Choosing N-representability conditions beyond P, Q and G: 6 electrons in 6 orbitals of the molecule [SiH3]C=C=CS with its H6–Si–C2–C3 dihedral at 60°

The molecule C₃H₆SSi (SMILES [SiH3]C=C=CS, with its heavy atoms numbered from the left), turned about its Si–C2 bond so that the dihedral H6–Si–C2–C3 is 60° (from 122°). Bond lengths in Å: Si–C2 1.89; C2–C3 1.30; Si–H8 1.46. We keep 6 electrons in 6 localized RHF/6-31G orbitals, and freeze the other 48. Filled in the mean field: 1 = σ(Si–C2), 2 = σ(Si–H8), 3 = π(C2–C3). Empty: 4 = π*(C2–C3), 5 = σ*(Si–C2), 6 = σ*(Si–H8).

H = Σ h_pq E_pq + ½ Σ (pq|rs)(E_pq E_rs − δ_qr E_ps), where E_pq = a_p†a_q + b_p†b_q, and a and b annihilate up and down electrons. Our bounds are for this finite model, defined by these rounded integrals, with h_pq = h_qp, (pq|rs) = (qp|rs) = (rs|pq) and all others zero. Repulsion integrals under 4 were replaced by their mean field. All energies are in millihartree.
h11 = −2474, h22 = −2015, h33 = −1945, h44 = −1601, h55 = −1654, h66 = −1404, h12 = −80, h15 = 169, h16 = −9, h25 = −89, h26 = −35, h34 = −246, h46 = −1, h56 = −93
(11|11) = 586, (11|22) = 269, (11|33) = 378, (11|44) = 387, (11|55) = 460, (11|66) = 292, (22|22) = 569, (22|33) = 174, (22|44) = 172, (22|55) = 296, (22|66) = 498, (33|33) = 451, (33|44) = 467, (33|55) = 310, (33|66) = 192, (44|44) = 513, (44|55) = 318, (44|66) = 190, (55|55) = 416, (55|66) = 309, (66|66) = 477
(12|12) = 7, (13|13) = 24, (14|14) = 25, (15|15) = 103, (16|16) = 13, (25|25) = 18, (26|26) = 124, (34|34) = 136, (35|35) = 9, (45|45) = 12, (56|56) = 22
(11|12) = 10, (11|15) = −87, (11|16) = −12, (11|25) = 30, (11|26) = 44, (11|34) = 101, (11|56) = 35, (22|12) = 5, (22|15) = 43, (22|16) = 30, (22|25) = 4, (22|26) = −89, (22|34) = 31, (22|56) = 12, (33|15) = −85, (33|16) = −15, (33|25) = 16, (33|26) = 21, (33|34) = 5, (33|56) = 18, (44|15) = −95, (44|16) = −16, (44|25) = 16, (44|26) = 21, (44|34) = −16, (44|56) = 20, (55|12) = 6, (55|15) = −44, (55|16) = −7, (55|25) = 13, (55|26) = 43, (55|34) = 78, (55|56) = 17, (66|12) = 4, (66|15) = 41, (66|16) = 21, (66|25) = 4, (66|26) = −74, (66|34) = 30, (66|56) = 7
(12|15) = 6, (12|16) = 7, (12|25) = 9, (12|26) = 10, (12|56) = 9, (13|14) = 23, (13|35) = −10, (13|45) = −14, (14|35) = −11, (14|45) = −16, (15|16) = 15, (15|25) = −5, (15|26) = 9, (15|34) = −40, (15|56) = −12, (16|25) = 8, (16|26) = −6, (16|56) = 11, (25|34) = 7, (25|56) = 17, (26|34) = 4, (34|56) = 12, (35|45) = 10

How cheaply can we bound the energy E of the lowest singlet to within 0.4? The variational 2-RDM (two-electron reduced density matrix) lower bound, or bootstrap, is a semidefinite program. Its unknowns are the one- and two-body moments (expectation values), and it minimizes ⟨H⟩ under conditions that the true state meets. The moments that it finds, the minimizer, need not be those of any state. They can be taken real, and averaged over spin rotations. We start with the sum rules ⟨N⟩ = 6, ⟨E_pq N⟩ = 6⟨E_pq⟩ and ⟨S²⟩ = 0, and with ⟨O†O⟩ ≥ 0 for every O that removes two electrons (the P condition), adds two (Q) or moves one (G). At each step we try further conditions, going on to larger ones, up to a limit, if none gains much. We shortlist them by their results, and from that list keep the cheapest that meets the target, or else the cheapest that gains at least two thirds as much as the best.

For orbital 1, say, α1 = a1†a1, β1 = b1†b1, α1′ = 1 − α1, n1 = E11, m1 = 2 − n1, S1 is its spin, and z1, s1 and d1 project on zero, single and double occupation. A configuration lists the number of electrons in each orbital. The upper bound comes from a truncated configuration-interaction (CI) trial state, here multireference CISD (up to two electrons moved from 222000 or 220200), at −8087.565. Its main configurations, with their weights rounded down, are 222000 95.4%, 220200 2.6%, 202002 0.87%, 022020 0.56%, 121110 0.26%, 200202 0.02%. We build several such states with the help of full CI, which is affordable here, and pick one with a small error. Full CI also guides the search, by showing how much is left to gain. Numbers are computed in floating point unless they are called proved. Proved bounds are rounded outwards. Unproved energies and gains can be off by 1 in their last digit, as we round them so that they add up. Working uses the printed numbers, an expectation value given without working uses the unrounded moments, and a 0 may be a small number rounded.

Step 1. P, Q and G give −8090.466, which leaves a gap of 2.901. We show a few of the moments, rounded, in units of 10⁻⁴. We mostly pick ones that differ a lot from the trial state's, or that a test below depends on.
moment | meaning | trial state | minimizer
z1 | σ(Si–C2) empty | 62 | 85
m2n4 | holes in σ(Si–H8) times electrons in π*(C2–C3) | 12 | 231
m3n6 | holes in π(C2–C3) times electrons in σ*(Si–H8) | 11 | 246
n4n6 | electrons in π*(C2–C3) times electrons in σ*(Si–H8) | 11 | 246
S1·S4 | spin correlation of σ(Si–C2) and π*(C2–C3) | 6 | 14
E51² | a pair from σ(Si–C2) to σ*(Si–C2) | −1510 | −1676
E41E53 | electrons from σ(Si–C2) to π*(C2–C3) and from π(C2–C3) to σ*(Si–C2) | 77 | 243
Against the trial state, the minimizer changes the terms of H that move no electrons by +3.68. Among the others, it saves most on moving a pair from σ(Si–C2) to σ*(Si–C2) (−1.71), then two electrons from σ(Si–C2) and π(C2–C3) to π*(C2–C3) and σ*(Si–C2) (−1.30), then a pair from σ(Si–H8) to σ*(Si–H8) (−0.83).
With K = n4 + n5 + n6 electrons excited, ⟨K(K − 1)⟩/⟨K⟩ would be 1 for double excitations alone. It is 1.04 in the trial state and 1.81 in the minimizer, whose excitations come in larger bunches.

To find the numbered tests, we scan thousands of simple inequalities at the minimizer, and pick a few that it breaks, favouring short ones with a large estimated gain. For contrast, we sometimes add one that it meets.

(1) The spin of σ(Si–C2) can't pair fully with π(C2–C3) and σ*(Si–C2) at once. They have spin j ≤ 1, and its product with a spin ½ is at least −(j + 1)/2. So S1·(S3 + S5) ≥ −s1.
⟨s1 + S1·S3 + S1·S5⟩ = 18 + (−13) + (−12) = −7, which is impossible. The trial state gives 5.6. Mixing in 7/12.6 ≈ 56% of the trial state would repair it, so alone it can close at most that much of the gap.

(2) The spin of π*(C2–C3) can couple to σ(Si–C2) only while that holds one electron, and S1·S4 is −¾ in a singlet and ¼ in a triplet. So S1·S4 ≤ ¼ s1.
⟨¼ s1 − S1·S4⟩ = ¼(18) − 14 = −9.5, which is impossible. The trial state gives 1.6. So alone it can close at most 9.5/11.1 ≈ 86% of the gap.

Erdahl's T1 condition is ⟨O†O + OO†⟩ ≥ 0 for any sum O of products of three annihilators. The three-body terms cancel. T2 is like T1, but for products of a creator followed by two annihilators. Braces limit O to some orbitals. Three sets in braces give the orbitals for each of O's three factors. Doublet or quartet limits O to that spin. We can ask that a few orbitals have a positive reduced density matrix, with only the electron numbers and spins that the other orbitals can complete. Its higher moments are new unknowns, shared with any other condition on those orbitals.
A condition's cost is its number of Lagrange multipliers: one for an equation or inequality, and r(r + 1)/2 for each spin block with r rows, which makes 2034 for P, Q and G. Its least eigenvalue is that of its matrix at the current minimizer, in the moments' units, with a row for each distinct product of operators. Its gain is the rise in the bound when we add it and solve again. A density matrix has a row for each allowed state. Higher moments are chosen to make the least eigenvalue as large as possible, even where kept conditions share them.
To search for good orbitals for a type of condition, we estimate the gains of many choices, solve with up to three of the most promising, and list the best. Other candidates may just take the orbitals of a numbered test. In all we solve with 15 conditions, and list 8.
condition | cost | least eigenvalue | gain
(2) alone | 1 | – | 0.118
(1) alone | 1 | – | 0.072
quartet T1 on {1,2,5,6} | 10 | −6.2 | 0.189
density matrix of {1,4} | 15 | −4.6 | 0.118
T1 on {1,3,4} | 37 | −14 | 0.395
quartet T2 on {3,4,5} | 45 | −17 | 0.322
quartet T2 on {1,4,5}†{3,5}{4,5} | 45 | −9.2 | 0.254
density matrix of {1,3,5} | 105 | −1.0 | 0.205
We keep T1 on {1,3,4}, and the gap falls to 2.506.

Step 2. The unit is now 10⁻⁵.
moment | meaning | trial state | minimizer
m1n4 | holes in σ(Si–C2) times electrons in π*(C2–C3) | 435 | 1102
m2m3 | holes in σ(Si–H8) times holes in π(C2–C3) | 117 | 2914
m3n6 | holes in π(C2–C3) times electrons in σ*(Si–H8) | 106 | 2894
E51² | a pair from σ(Si–C2) to σ*(Si–C2) | −15104 | −16411
E31E54 | electrons from σ(Si–C2) to π(C2–C3) and from π*(C2–C3) to σ*(Si–C2) | 2205 | 2890
⟨K(K − 1)⟩/⟨K⟩ is 1.91, against 1.04 in the trial state.

(3) This tests the amplitude for moving two electrons from σ(Si–C2) and π*(C2–C3) to π(C2–C3) and σ*(Si–C2) with the T1 operators u = a1b3a4, v = b1a3a4 and w = a3b3a5, writing (u,v) for ⟨u†v + vu†⟩.
(u,u) = ⟨α1β3α4 + α1′β3′α4′⟩ = ⟨½ n4 + ¼ m1m3 − ¼ m1n4 − ¼ m3n4 − ⅓ S1·S3 + ⅓ S1·S4 − ⅓ S3·S4⟩ = ½(5923) + ¼(1036) − ¼(1102) − ¼(11490) − ⅓(−121) + ⅓(68) − ⅓(−165) = 190.5
(v,v) = ⟨β1α3α4 + β1′α3′α4′⟩ = ⟨½ n4 + ¼ m1m3 − ¼ m1n4 − ¼ m3n4 − ⅓ S1·S3 − ⅓ S1·S4 + ⅓ S3·S4⟩ = ½(5923) + ¼(1036) − ¼(1102) − ¼(11490) − ⅓(−121) − ⅓(68) + ⅓(−165) ≈ 35
(w,w) = ⟨α3β3α5 + α3′β3′α5′⟩ = ⟨½ n5 + z3 − ½ m3n5⟩ = ½(1832) + 2806 − ½(1103) = 3170.5
(u,v) = ⟨−a1†b3†b1a3⟩ = ⟨⅔ S1·S3⟩ = ⅔(−121) ≈ −81
(u,w) = ⟨a3†a5†a4a1⟩ = ⟨⅙ E31E54 − ⅙ E51E34⟩ = ⅙(2890) − ⅙(−2333) = 870.5
(v,w) = ⟨−a5†b3†b1a4⟩ = ⟨−⅓ E31E54 − ⅙ E51E34⟩ = −⅓(2890) − ⅙(−2333) = −574.5
For O = 2u − 2v − w, (O,O) = 4(190.5) + 4(35) + 3170.5 − 8(−81) − 4(870.5) + 4(−574.5) = −1059.5, which is impossible. The trial state gives 611. So alone it can close at most 1059.5/1670.5 ≈ 63% of the gap.

(4) X = m2 − n6, or 2 less the electrons in σ(Si–H8) and σ*(Si–H8), takes integer values, so X² ≥ X.
⟨X⟩ = ⟨m2 − n6⟩ = 1999 − 1982 = 17
⟨X²⟩ = ⟨m2 + n6 + 2 z2 + 2 d6 − 2 m2n6⟩ = 1999 + 1982 + 2(987) + 2(981) − 2(3937) = 43
⟨½X(X − 1)⟩ = ½(43) − ½(17) = 13, so it holds. The trial state gives 53.

(5) This tests the amplitude for moving two electrons from σ(Si–C2) and π*(C2–C3) to π(C2–C3) and σ*(Si–C2) with the T2 operators u = E54a3, v = E13a3 and w = E14a4.
(u,u) = ⟨n4 − ½ m3n4 + ½ m3n5 − ½ n4n5 − 2 S4·S5⟩ = 5923 − ½(11490) + ½(1103) − ½(1043) − 2(−127) = 462
(v,v) = ⟨½ m1 + z3 − ½ m1m3⟩ = ½(1813) + 2806 − ½(1036) = 3194.5
(w,w) = ⟨1 − ½ m1 − n4 + d4 + ½ m1n4⟩ = 100000 − ½(1813) − 5923 + 2825 + ½(1102) = 96546.5
(u,v) = ⟨½ E31E54⟩ = ½(2890) = 1445
(u,w) = ⟨−½ E41E53 − ½ E51E43⟩ = −½(2312) − ½(9516) = −5914
(v,w) = ⟨½ E43²⟩ = ½(−32702) = −16351
For O = 15u − 12v − w, (O,O) = 225(462) + 144(3194.5) + 96546.5 − 360(1445) − 30(−5914) + 24(−16351) = −74699.5, which is impossible. The trial state gives 34273.

We solve with 26 conditions, and list 12. From a long list like this one we also drop some at random, but never the best of all.
condition | cost | least eigenvalue | gain
(3) alone | 1 | – | 0.141
(3) with any coefficients | 6 | −125 | 0.178
(4) for every choice of orbitals | 15 | – | 0.000
T1 on {2,5,6} | 37 | −52 | 0.158
T2 on {1,5}†{3,4}{3,4} | 39 | −139 | 0.257
quartet T2 on {3,4,5} | 45 | −42 | 0.031
quartet T2 on {1,5,6} | 45 | −144 | 0.188
density matrix of {2,5,6} | 105 | −14 | 0.524
quartet T2 on {1,2,3,4,5}†{1,5}{4,5} | 120 | −80 | 0.277
T1 on {1,2,5,6} | 220 | −230 | 0.842
quartet T2 on {1,3,5,6}†{1,4,5}{3,4,5} | 300 | −188 | 0.769
T2 on {1,5,6}†{1,5}{3,4} | 378 | −268 | 0.731
The last addition has cut the gain of quartet T2 on {3,4,5} from 0.322 to 0.031. We keep T1 on {1,2,5,6}, and the gap falls to 1.664.

Step 3. The unit is now 10⁻⁴.
moment | meaning | trial state | minimizer
d4 | π*(C2–C3) doubly occupied | 272 | 285
m3n6 | holes in π(C2–C3) times electrons in σ*(Si–H8) | 11 | 302
n4n6 | electrons in π*(C2–C3) times electrons in σ*(Si–H8) | 11 | 302
E51² | a pair from σ(Si–C2) to σ*(Si–C2) | −1510 | −1645
E41E53 | electrons from σ(Si–C2) to π*(C2–C3) and from π(C2–C3) to σ*(Si–C2) | 77 | 227
⟨K(K − 1)⟩/⟨K⟩ is 1.87, against 1.04 in the trial state.

(6) W = 3 S3·S4 + 2 S4·S5 vanishes unless π*(C2–C3) has an unpaired electron. If only orbital 3 has one too, W ≥ −9/4, and if only 5 has, W ≥ −3/2. If both have, W is 5/4 in the quartet and −5/4 ± ½√7 in the doublets. So, rounding down, W ≥ −(21/8) s4.
⟨(21/8) s4 + 3 S3·S4 + 2 S4·S5⟩ = (21/8)(17) + 3(−13) + 2(−12) ≈ −18.4, which is impossible. The trial state gives 5.8. So alone it can close at most 18.4/24.2 ≈ 76% of the gap.

We solve with 11 conditions, and list 7.
condition | cost | least eigenvalue | gain
(6) alone | 1 | – | 0.078
quartet T2 on {3,4,5} | 45 | −5.7 | 0.112
density matrix of {3,4,5} | 105 | −0.97 | 0.251
quartet T1 | 210 | −7.6 | 0.059
T1 on {1,3,4,5} | 220 | −19 | 0.706
quartet T2 on {1,3,4,6}†{1,4,5}{3,4,5} | 300 | −19 | 0.634
quartet T2 on {1,3,5,6}†{1,4,5}{3,4,5} | 300 | −20 | 0.721
The last addition has raised the gain of quartet T2 on {3,4,5} from 0.031 to 0.112. We keep T1 on {1,3,4,5}, and the gap falls to 0.958.

Step 4. The unit is now 10⁻⁵.
moment | meaning | trial state | minimizer
d6 | σ*(Si–H8) doubly occupied | 915 | 971
m2n4 | holes in σ(Si–H8) times electrons in π*(C2–C3) | 118 | 2895
m3n6 | holes in π(C2–C3) times electrons in σ*(Si–H8) | 106 | 2847
S5·S6 | spin correlation of σ*(Si–C2) and σ*(Si–H8) | −32 | −40
E51E43 | electrons from σ(Si–C2) to σ*(Si–C2) and from π(C2–C3) to π*(C2–C3) | 8371 | 8996
Against the trial state, the minimizer changes the terms of H that move no electrons by +1.90. Among the others, it saves most on moving two electrons from σ(Si–C2) and π(C2–C3) to π*(C2–C3) and σ*(Si–C2) (−0.62), then a pair from σ(Si–H8) to σ*(Si–H8) (−0.49), then a pair from σ(Si–C2) to σ*(Si–C2) (−0.34).
⟨K(K − 1)⟩/⟨K⟩ is 1.73, against 1.04 in the trial state.

(7) An odd number of electrons in σ*(Si–C2) leaves a net spin. With Y = n5 − 1 and T = S5 + 2 S6, Y + 2Tz is odd, so its square is at least 1, and averaging over rotations gives 3Y² + 4T² ≥ 3.
⟨Y²⟩ = ⟨1 − n5 + 2 d5⟩ = 100000 − 1629 + 2(640) = 99651
⟨T²⟩ = ⟨¾ s5 + 3 s6 + 4 S5·S6⟩ = ¾(350) + 3(32) + 4(−40) = 198.5
⟨3Y² + 4T² − 3⟩ = 3(99651) + 4(198.5) − 300000 = −253, which is impossible. The trial state gives 72.

(8) An orbital that is empty or doubly occupied acts as a spin ½ (Anderson's pseudospin), which adding a pair flips. W = ¼[(n2 − 1)(n3 − 1) − (E23² + E32²)] is a product of the pseudospins of σ(Si–H8) and π(C2–C3). It is ¼ or −¾ if neither is singly occupied, and otherwise 0. So W ≤ ¼(1 − s3).
⟨¼(1 − s3) − W⟩ = ⟨¼ m2 + ½ z3 − ¼ m2m3 + ½ E32²⟩ = ¼(1985) + ½(2740) − ¼(2817) + ½(−395) = 964.5, so it holds. The trial state gives 1796.

We solve with 20 conditions, and list 10.
condition | cost | least eigenvalue | gain
density matrix of {5,6} | 15 | −2.7 | 0.009
T1 on {1}{3,4}{2,5,6} | 99 | −48 | 0.016
T1 on {1,2,4,5} | 220 | −44 | 0.107
quartet T2 on {1,3,5,6}†{1,4,5}{3,4,5} | 300 | −30 | 0.057
quartet T2 on {1,3,4,5} | 300 | −17 | 0.072
density matrices of {1,2,6}, {1,3,5} and {3,4,5} | 315 | −3.9 | 0.099
density matrices of {1,2,6}, {1,3,5}, {1,4,5} and {3,4,5} | 420 | −3.9 | 0.123
T2 on {3,4,5}†{3,4}{1,3,4,5} | 786 | −22 | 0.071
density matrix of {1,2,5,6} | 860 | −2.7 | 0.411
T1 on {1,2,3,4,5} | 875 | −463 | 0.231
We keep the density matrix of {1,2,5,6}, and the gap falls to 0.547.

Step 5. The unit is now 10⁻⁴.
moment | meaning | trial state | minimizer
m2n4 | holes in σ(Si–H8) times electrons in π*(C2–C3) | 12 | 231
m3n6 | holes in π(C2–C3) times electrons in σ*(Si–H8) | 11 | 231
n4n6 | electrons in π*(C2–C3) times electrons in σ*(Si–H8) | 11 | 231
E62² | a pair from σ(Si–H8) to σ*(Si–H8) | −1877 | −1915
E51E43 | electrons from σ(Si–C2) to σ*(Si–C2) and from π(C2–C3) to π*(C2–C3) | 837 | 905
⟨K(K − 1)⟩/⟨K⟩ is 1.52, against 1.04 in the trial state.

T2′ extends T2 by letting each of its two squares add its own single annihilators, on any of the same orbitals, to O.
We solve with 22 conditions, and list 12.
condition | cost | least eigenvalue | gain
quartet T2 on {1,3,4} | 45 | −0.16 | 0.000
quartet T1 | 210 | −3.6 | 0.004
quartet T2 on {1,4,5,6}†{1,3,4,5}{2,3,4,5} | 820 | −2.2 | 0.023
T1 on {1,3,4}{2,4,5}{4,5,6} | 861 | −6.8 | 0.010
T1 on {1,2,3,4,5} | 875 | −19 | 0.028
T1 on {1,3,4,5,6} | 875 | −20 | 0.018
quartet T2 on {1,3,4,5,6} | 1275 | −20 | 0.031
density matrices of {1,3,4,5} and {1,3,4,6} | 1720 | −1.5 | 0.105
T2 on {1,3,4,5} | 2380 | −4.8 | 0.048
all of T1 | 2695 | −21 | 0.064
T2′ on {1,3,4,5}†{3,4}{1,2,3,4,5} | 3181 | −16 | 0.085
quartet T2 | 4095 | −21 | 0.104
We keep the density matrices of {1,3,4,5} and {1,3,4,6}, and the gap falls to 0.442.

Step 6. The unit is now 10⁻⁵.
moment | meaning | trial state | minimizer
m1 | holes in σ(Si–C2) | 1569 | 1644
m2 | holes in σ(Si–H8) | 1880 | 1949
n5 | electrons in σ*(Si–C2) | 1536 | 1612
E62² | a pair from σ(Si–H8) to σ*(Si–H8) | −18766 | −19134
E51E43 | electrons from σ(Si–C2) to σ*(Si–C2) and from π(C2–C3) to π*(C2–C3) | 8371 | 8931

We solve with 6 conditions, and list 4.
condition | cost | least eigenvalue | gain
density matrices of {1,2,3}, {1,2,4}, {2,3,4} and {4,5,6} | 420 | −0.35 | 0.002
T1 on {1,2,3,4,5} | 875 | −17 | 0.005
quartet T2 on {1,2,3,4,5}†{1,3,4,5,6}{2,3,4,5,6} | 2850 | −33 | 0.032
quartet T2 | 4095 | −40 | 0.043
We keep quartet T2, and the gap falls to 0.399.

These six additions cost 7152, and meet the target. Leaving out each addition in turn would lose 0.000, 0.000, 0.000, 0.090, 0.044 and 0.043. So T1 on {1,2,5,6}, the costliest that the target can spare, could now be dropped, which would save 220 and leave a gap of 0.399. For comparison, P, Q and G would leave 0.594 with all of T1 at a cost of 2695, or 0.281 with all of T2′ at a cost of 30201.

For the conditions that we kept, the Lagrange multipliers write H as a constant plus terms with nonnegative expectation values (a sum-of-squares certificate, too long to print). Rounding them and the trial state, checking in exact arithmetic and rounding the result outwards proves −8087.966 ≤ E ≤ −8087.565. Strictly, that window is slightly wider than the target.
Evaluating the certificate in the trial state shows where the remaining gap is, rounded so as to add up: 0.023 in P, 0.035 in Q, 0.120 in G, 0.145 in the density matrix of {1,2,5,6}, 0.030 in the density matrices of {1,3,4,5} and {1,3,4,6} and 0.046 in quartet T2. The other conditions have under 0.001 each. Full CI gives −8087.820, so 0.255 of the gap is the trial state's own error.